Two-electron density-matrix bounds for NS₂, (7e, 7o)

The model geometry is C2v, with these bond lengths in Å: each N–S 1.55. Angle: S1–N–S2 152°. H is the Coulomb Hamiltonian of 7 electrons in the 7 natural orbitals of a ²B₁ CASSCF/def2-TZVP solution, with 16 inner orbitals (6 a₁, 2 a₂, 2 b₁, 6 b₂) kept full. This finite model is defined by its integrals in double precision, and its lower bounds say nothing about the continuum.

Orbitals (C2v labels; main atomic weights):
1 (a₁): σ(N–S); N 2s 57%, S 3p 36%
2 (b₂): σ(N–S); N 2p 58%, S 3p 40%
3 (a₁): in-plane π(N–S); N 2p 52%, S 3p 40%
4 (b₁): π*(N–S); N 2p 52%, S 3p 45%
5 (a₁): in-plane π*(N–S); S 3p 53%, N 2p 38%
6 (b₂): σ*(N–S); S 3p 48%, N 2p 34%
7 (a₁): σ*(N–S); S 3p 54%, N 2s 26%, non-valence 10%

The determinant Φ with occupations |2221000⟩ and unpaired spins up lies at −849.4393 hartree. E is H's lowest doublet eigenvalue, in millihartree (mEh) from there, and −E will be called the correlation energy. How closely does each positivity condition bound E, and what does it forbid?

Energy bounds are rounded outwards (lower ones down, upper ones up). The gaps and percentages that follow come from the printed numbers, and are rounded down where marked ≥.

⟨H⟩ is linear in the one- and two-electron density matrices (the moments), so its minimum under conditions that every state obeys is a lower bound, here certified in interval arithmetic. The minimizing moments are called the optimum. With annihilators a, occupations n = a†a and their total N, ⟨B†B⟩ ≥ 0 for any linear combination B of monomials aa (D), a†a† (Q) or a†a (G). For aaa (T1) or a†aa (T2), the three-electron terms cancel in ⟨B†B + BB†⟩ ≥ 0. With S_z = S = 1/2, the sum rules are ⟨X(N↑ − 4)⟩ = ⟨X(N↓ − 3)⟩ = ⟨XS₊⟩ = 0 for X = 1 or a†a. They fix 6 ↑↑, 12 ↑↓ and 3 ↓↓ electron pairs, and 3, 12 and 6 hole pairs. The 595 distinct moments fill blocks of these sizes.
operators | A₁ | A₂ | B₁ | B₂
D, Q, ΔS_z = 0 | 21 | 4 | 8 | 16
D, Q, ΔS_z = ±1 | 7 | 2 | 4 | 8
G, ΔS_z = 0 | 42 | 8 | 16 | 32
G, ΔS_z = ±1 | 21 | 4 | 8 | 16
T1, ΔS_z = ±1/2 | 48 | 24 | 27 | 48
T1, ΔS_z = ±3/2 | 8 | 8 | 7 | 12
T2, ΔS_z = ±1/2 | 172 | 72 | 88 | 158
T2, ΔS_z = ±3/2 | 48 | 24 | 27 | 48

H couples Φ by V = 142 mEh to a function with occupations |2201200⟩ that lies Δ = 890 above it, so those two alone reach about Δ/2 − √(V² + Δ²/4) = −22. Full CI (188 ²B₁ functions) gives a state Ψ with the leading weights |2221000⟩ 0.955, |2201200⟩ 0.015, |2111110⟩ 0.0082, |1211101⟩ 0.0052, |1121011⟩ 0.0045, |2021020⟩ 0.0028 and occupations 1.982, 1.978, 1.952, 1.000, 0.049, 0.020, 0.018. Ψ proves E ≤ −81.397 and is numerically exact, so a lower bound's gap to that is its own slack. Among cheaper upper bounds, CISD (57 functions) gives −78.1, CISDT (131 functions) gives −78.7 and CISDTQ (177 functions) gives −81.362, with excitations counted by orbital occupations.

In the ladder, Pauli caps each spin orbital at one electron. An eigenvalue is the least value of a condition's mean square over B with coefficients of norm 1, and the last column has those below −10⁻⁵ of the next two conditions, at each optimum.
conditions | E ≥ | gap | gap over −E | seconds | eigenvalues
D | −3133 | 3051.603 | 3749% | 0.1 | Q −2.4, G −8.5
D+Pauli | −1879 | 1797.603 | 2208% | 0.1 | Q −1.0, G −4.0
DQ | −409 | 327.603 | 402% | 0.2 | G −0.84, T1 −0.18
DG | −91.29 | 9.893 | 12% | 0.3 | Q −0.019, T1 −0.019
DQG | −88.21 | 6.813 | 8.4% | 0.5 | T1 −0.0043, T2 −0.0060
DQG+T1 | −83.379 | 1.982 | 2.4% | 0.8 | T2 −0.0010
DQG+T2 | −81.666 | 0.269 | 0.33% | 4.1 | T1 −0.00001
DQG+T1+T2 | −81.665 | 0.268 | 0.33% | 5.6 | –

D alone lets orbital 2 [σ(N–S)] hold 3.35 electrons, and Pauli closes 41% of the D gap.

The D+Pauli optimum violates Q, for example on orbitals 1, 2 [σ(N–S)]. Take B₁ = a†₁↓a†₂↑ and B₂ = a†₁↑a†₂↓.
rounded mean of | Ψ | D+Pauli
B₁†B₁ = (1−n₁↓)(1−n₂↑) = 1 − n₁↓ − n₂↑ + n₁↓n₂↑ | 0.002 | −0.115
B₂†B₂ = (1−n₁↑)(1−n₂↓) = 1 − n₁↑ − n₂↓ + n₁↑n₂↓ | 0.002 | −0.191
B₁†B₂ = a₂↑a₁↓a†₁↑a†₂↓ = a†₁↑a†₂↓a₂↑a₁↓ | −0.002 | 0.802
The last column's −0.191 for B₂ is already impossible, and the cross term makes it worse. For B = B₁ − B₂, ⟨B†B⟩ = −0.115 − 0.191 − 2×0.802 = −1.910, against 0.008 in Ψ. In all, Q closes 82% of the D+Pauli gap. Imposing this 2×2 block alone gives E ≥ −1731, or 10% of the gain from Q. All of Q on these 2 orbitals gives E ≥ −1565, or 21% of that gain.

The DQ optimum violates G, for example on orbital 4 [π*(N–S)]. For B = a†₄↑a₄↓, B†B = (1−n₄↑)n₄↓ = n₄↓ − n₄↑n₄↓ has the mean 0.002 in Ψ, but −0.080 in that optimum. In all, G closes 98% of the DQ gap. Imposing this inequality alone gives E ≥ −401, or 2.5% of the gain from G.

The DG optimum violates Q, for example on orbitals 1 [σ(N–S)], 3 [in-plane π(N–S)] and 5 [in-plane π*(N–S)]. Take B₁ = a†₅↑a†₅↓, B₂ = a†₃↑a†₃↓ and B₃ = a†₁↑a†₁↓.
rounded mean of | Ψ | DG
B₁†B₁ = (1−n₅↑)(1−n₅↓) = 1 − n₅↑ − n₅↓ + n₅↑n₅↓ | 0.967 | 0.965
B₂†B₂ = (1−n₃↑)(1−n₃↓) = 1 − n₃↑ − n₃↓ + n₃↑n₃↓ | 0.016 | 0.019
B₃†B₃ = (1−n₁↑)(1−n₁↓) = 1 − n₁↑ − n₁↓ + n₁↑n₁↓ | 0.003 | 0.004
B₁†B₂ = a₅↓a₅↑a†₃↑a†₃↓ = a†₃↑a†₃↓a₅↓a₅↑ | −0.123 | −0.137
B₁†B₃ = a₅↓a₅↑a†₁↑a†₁↓ = a†₁↑a†₁↓a₅↓a₅↑ | −0.024 | −0.055
B₂†B₃ = a₃↓a₃↑a†₁↑a†₁↓ = a†₁↑a†₁↓a₃↓a₃↑ | 0.004 | 0.000
For B = B₁ + 4B₂ + 4B₃, the last column gives ⟨B†B⟩ = 0.965 + 16×0.019 + 16×0.004 − 8×0.137 − 8×0.055 + 32×0.000 = −0.203, against 0.223 in Ψ. In all, Q closes 31% of the DG gap. Imposing this 3×3 block alone gives E ≥ −90.97, or 10% of the gain from Q. All of Q on these 3 orbitals gives E ≥ −90.85, or 14% of that gain.

The DQG optimum violates T1, for example on orbitals 2 [σ(N–S)] and 6, 7 [σ*(N–S)]. For B = a₇↓a₆↓a₂↓ (braces are anticommutators), {B†, B} = n₂↓n₆↓n₇↓ + (1−n₂↓)(1−n₆↓)(1−n₇↓) = 1 − n₂↓ − n₆↓ − n₇↓ + n₂↓n₆↓ + n₂↓n₇↓ + n₆↓n₇↓ has the mean 0.0006 in Ψ, but −0.0011 in that optimum. In all, T1 closes 71% of the DQG gap. Imposing this inequality alone gives E ≥ −88.18, or 0.6% of the gain from T1. All of T1 on these 3 orbitals gives E ≥ −88.14, or 1.4% of that gain.

The DQG optimum violates T2, for example on orbitals 2 [σ(N–S)] and 6, 7 [σ*(N–S)]. Take B₁ = a†₂↓a₇↓a₆↑ and B₂ = a†₇↑a₆↑a₂↑.
rounded mean of | Ψ | DQG
{B₁†, B₁} = (1−n₂↓)n₆↑n₇↓ + n₂↓(1−n₆↑)(1−n₇↓) = n₂↓ − n₂↓n₆↑ − n₂↓n₇↓ + n₆↑n₇↓ | 0.9777 | 0.9793
{B₂†, B₂} = n₂↑n₆↑(1−n₇↑) + (1−n₂↑)(1−n₆↑)n₇↑ | 0.0028 | 0.0010
{B₁†, B₂} = −[n₆↑ + (1−n₆↑)]a†₇↑a†₇↓a₂↓a₂↑ = −a†₇↑a†₇↓a₂↓a₂↑ | 0.0320 | 0.0489
In the last column the cross term's size exceeds the Cauchy–Schwarz limit √(0.9793×0.0010) = 0.0313. For B = B₁ − 14B₂, ⟨B†B + BB†⟩ = 0.9793 + 196×0.0010 − 28×0.0489 = −0.1939, against 0.6305 in Ψ. In all, T2 closes 96% of the DQG gap. Imposing this 2×2 block alone gives E ≥ −88.16, or 0.8% of the gain from T2. All of T2 on these 3 orbitals gives E ≥ −88.09, or 1.8% of that gain.

The DQG+T1 optimum violates T2, for example on orbitals 2 [σ(N–S)], 4 [π*(N–S)] and 6 [σ*(N–S)]. Take B₁ = a†₂↓a₄↓a₄↑ and B₂ = a†₆↓a₄↓a₄↑.
rounded mean of | Ψ | DQG+T1
{B₁†, B₁} = (1−n₂↓)n₄↑n₄↓ + n₂↓(1−n₄↑)(1−n₄↓) = n₂↓ − n₂↓n₄↑ − n₂↓n₄↓ + n₄↑n₄↓ | 0.000000 | 0.000300
{B₂†, B₂} = n₄↑n₄↓(1−n₆↓) + (1−n₄↑)(1−n₄↓)n₆↓ | 0.000000 | 0.000019
{B₁†, B₂} = −[n₄↑n₄↓ − (1−n₄↑)(1−n₄↓)]a†₆↓a₂↓ = (1 − n₄↑ − n₄↓)a†₆↓a₂↓ | 0.000000 | −0.000104
In the last column the cross term's size exceeds the Cauchy–Schwarz limit √(0.000300×0.000019) = 0.000075. For B = B₁ + 3B₂, ⟨B†B + BB†⟩ = 0.000300 + 9×0.000019 − 6×0.000104 = −0.000153, against 0.000000 in Ψ. In all, T2 closes 86% of the DQG+T1 gap. Imposing this 2×2 block alone gains next to nothing. All of T2 on these 3 orbitals gains next to nothing.

The optima's moments, here and above, are uncertified. In this selection, n with no arrow counts both spins, and S is an orbital's spin.
rounded mean of | Ψ | DQG+T1+T2 | DQG+T1 | DQG | DQ
n₁ | 1.982 | 1.982 | 1.982 | 1.979 | 1.864
n₂ | 1.978 | 1.977 | 1.976 | 1.976 | 1.854
n₃ | 1.952 | 1.952 | 1.949 | 1.945 | 1.841
n₄ | 1.000 | 1.000 | 1.000 | 1.000 | 0.998
n₅ | 0.049 | 0.050 | 0.052 | 0.056 | 0.161
n₆ | 0.020 | 0.021 | 0.022 | 0.023 | 0.146
n₇ | 0.018 | 0.018 | 0.019 | 0.021 | 0.136
a†₅↑a†₅↓a₃↓a₃↑ | −0.123 | −0.123 | −0.127 | −0.132 | −0.286
a†₆↑a†₆↓a₂↓a₂↑ | −0.054 | −0.055 | −0.055 | −0.060 | −0.285
a†₇↑a†₇↓a₁↓a₁↑ | −0.041 | −0.041 | −0.041 | −0.043 | −0.265
S₃·S₅ | −0.008 | −0.008 | −0.008 | −0.007 | 0.001
S₂·S₆ | −0.008 | −0.008 | −0.009 | −0.008 | 0.001

So −81.665 ≤ E ≤ −81.397. CISD provably holds at least 78.1/88.21 ≥ 88.5% of the correlation energy by DQG, and 78.1/81.665 ≥ 95.6% by DQG+T1+T2.